A moment bootstrap for the depleted Kondo model on a two-dimensional net with triangles, four-rings and three sites per cell at n = 1

Spin-½ electrons move on an infinite two-dimensional lattice with sites A, B and C in each cell. Each site i of kind C also has a localized spin ½, labelled i′. Each cell's bonds, with the far end's cell offset in brackets, are of three types:
  α: A–B
  β: A–C, B–C
  γ: C–C(1,0), C–C(0,1)
Coordination numbers are 2 for A and B, and 6 for C.

  H = −Σ_bonds t T_ij + Σ_sites J_K S_i·S_i′,

with T_ij = Σ_σ (c†_iσ c_jσ + h.c.), n_i = n_i↑ + n_i↓ and S_i the spin at i. Here t = 1; J_K = 0 on A and B; J_K = −4 on C. There is n = 1 electron per site, and e is the ground-state energy per site. Which families of operators raise the lower bound on e most?

Bounds on e are rounded outwards (lower ones down, upper ones up). Gaps and percentages come from the rounded bounds.

For any operators O_a, the matrix ⟨O_a† O_b⟩ is positive semidefinite. The expectation values (moments) of a ground state averaged over the symmetries of H obey this. So the least energy of all symmetric moments that do, and that have the given density, is a lower bound, which a sum of squares certifies. Sites are named by position, so B10 is site B of cell (1,0). The equations of motion
  [c↑(A00), H] = −[c↑(B00) + c↑(C00)],
  [c↑(C11), H] = −[c↑(C01) + c↑(C10) + c↑(A11) + c↑(B11) + c↑(C12) + c↑(C21)] − 2(S(C11′)·σ c(C11))↑
suggest which O to try, with σ the Pauli matrices.

Positive density matrices on single bonds, kept throughout, give e ≥ −3.38277. At that optimum the amplitudes g = ⟨c†_i↑ c_j↑⟩ around the unprimed orbital of site C have Σg² = 6 × 0.4928² ≈ 1.457, above Pauli's limit ⟨n↑⟩(1 − ⟨n↑⟩) = 0.500 × 0.500 ≈ 0.250. Operators are taken from windows: those of radius 0 to 2, counted in bonds, around the site C00 hold 1, 7 and 23 sites. Taking as O every c_i and c†_i in the largest window gives −1.78477. That optimum has Σg² = 2 × 0.157² + 4 × 0.196² ≈ 0.203. The orbital is empty, spin up, spin down or doubly occupied with probabilities 0.027, 0.473, 0.473 and 0.027, for which Cauchy–Schwarz allows 0.473(√0.027 + √0.027)² ≈ 0.051, so no state has these moments. Adding b_iσ = (2n_i,−σ − 1)c_iσ and S_i′ c_i gives −1.62295. With windows of radius 0, 1 and 2 this bound is −3.38277, −1.69130 and −1.62295.

Upper bounds come from trial states. Uncorrelated sites, filled at random so as to minimize just the on-site terms, have energy −1/3. A Fermi sea among frozen local spins (hardly any net spin) gives e ≤ −1.53570. Separate strips holding 13/15 of the bonds, in matrix-product states of bond dimension 50, give e ≤ −1.43156. A gap is the distance from a lower bound to −1.53570, relative to the energy −1/3 + 1.53570 ≈ 1.20237 gained over the uncorrelated sites.

Each round now tries every remaining family and keeps the best. One-site operators fill the window of radius 2, and the others that of radius 1, which has 7 bonds. Here a pair i, j is a bond; a triple i, j, k is any three connected sites; l is two bonds from i; ñ_i = n_i − 1. Adjoints and all spin components are included, and an index may be primed. A ground state also has ⟨[H, O]⟩ = 0, which is tried for number-conserving O of low degree whose equation needs no new moments. Each entry is the rise of the rounded lower bound, in percent of the distance 0.08725 from −1.62295 to the upper bound, and 0 stands for anything under 0.05.
family | new moments at first | round 1 | round 2 | round 3 | round 4 | round 5 | round 6
{n_i, n_i², S_i S_i′, S_i, c†_i c_j} | 243 | 0.4 | 0 | 0 | 0.2 | 0 | 0.1
{c_i c_i, c_i c_j} | 48 | 0 | 0 | 0 | 0 | 0 | 0
ñ_i c_j | 104 | 0.1 | 0.2 | 0.3 | 0.1 | 0.1 | 0.2
S_i c_j | 233 | 13.4 | kept | kept | kept | kept | kept
c†_i c_j c_j | 106 | 0 | 0.1 | 0.1 | 0.3 | 0.1 | kept
S_i S_j | 49 | 0 | 0.1 | 0 | 0.1 | 0 | 0
S_i b_j | 235 | 0.1 | 0.4 | 0.5 | 0.7 | kept | kept
c_i c_j c_k | 112 | 0 | 0 | 0 | 0 | 0 | 0
S_i c_l | 390 | 1.5 | 3.3 | kept | kept | kept | kept
⟨[H, O]⟩ = 0 | 0 | 7.4 | 2.5 | 2.7 | kept | kept | kept
Once S_i c_j is in, the gain from S_i c_l grows from 1.5% to 3.3%.

In the ladder each row adds to those above it. The last columns are some uncertified means at one optimum. Sums and limits use their unrounded values.
added | moments | largest matrix | seconds for this solve alone | lower bound | gap | S_i·S_i′ on C | T_ij on α | T_ij on β | T_ij on γ | Σg² | its Cauchy–Schwarz limit
bonds only | 65 | 10 | <0.1 | −3.38277 | 154% | 0.066 | 1.999 | 1.971 | 1.971 | 1.457 | 0.250
c_i | 83 | 23 | <0.1 | −1.78477 | 21% | 0.237 | 1.584 | 0.628 | 0.784 | 0.203 | 0.051
{b_i, S_i′ c_i} | 162 | 59 | 0.2 | −1.62295 | 7.3% | 0.150 | 1.776 | 0.540 | 0.706 | 0.161 | 0.232
S_i c_j | 395 | 83 | 0.7 | −1.61130 | 6.3% | 0.140 | 1.836 | 0.496 | 0.722 | 0.161 | 0.236
S_i c_l | 819 | 131 | 4 | −1.60844 | 6.0% | 0.139 | 1.839 | 0.499 | 0.717 | 0.160 | 0.236
⟨[H, O]⟩ = 0 | 819 | 131 | 4 | −1.60612 | 5.9% | 0.137 | 1.867 | 0.469 | 0.732 | 0.161 | 0.237
S_i b_j | 1214 | 155 | 12 | −1.60548 | 5.8% | 0.135 | 1.866 | 0.470 | 0.734 | 0.162 | 0.238
c†_i c_j c_j | 1383 | 169 | 14 | −1.60537 | 5.8% | 0.136 | 1.866 | 0.470 | 0.733 | 0.162 | 0.237
ñ_i c_j | 1558 | 183 | 13 | −1.60520 | 5.8% | 0.136 | 1.867 | 0.470 | 0.732 | 0.162 | 0.236
all the others at once | 1984 | 183 | 16 | −1.60454 | 5.7% | 0.135 | 1.865 | 0.471 | 0.734 | 0.162 | 0.237
A spin with six neighbours has Σ_j S_i·S_j ≥ −2. In the row 'c_i', the unprimed orbital of site C holds a spin with probability 0.946, which allows −1.892, yet the sum is −2.524. The later rows respect this to 0.01 on that orbital.

From the bound −1.60520 after round 6, leaving out {b_i, S_i′ c_i} costs 0.07718; c_i costs 0.06039; S_i c_j costs 0.00842; S_i c_l costs 0.00315; ⟨[H, O]⟩ = 0 costs 0.00243; S_i b_j costs 0.00047; c†_i c_j c_j costs 0.00021; ñ_i c_j costs 0.00017.

The gap 0.06884 of the best bound splits among the terms of H by the difference of their uncertified means:
term | coefficient per site | mean in the bound | in the best trial state | part of the gap
S_i·S_i′ on C | −4/3 | 0.1345 | 0.1264 | 0.011
T_ij on α bonds | −1/3 | 1.8655 | 1.8529 | 0.004
T_ij on β bonds | −2/3 | 0.4709 | 0.4901 | −0.013
T_ij on γ bonds | −2/3 | 0.7341 | 0.6342 | 0.067

Result: −1.60454 ≤ e ≤ −1.53570, a gap of 5.7%.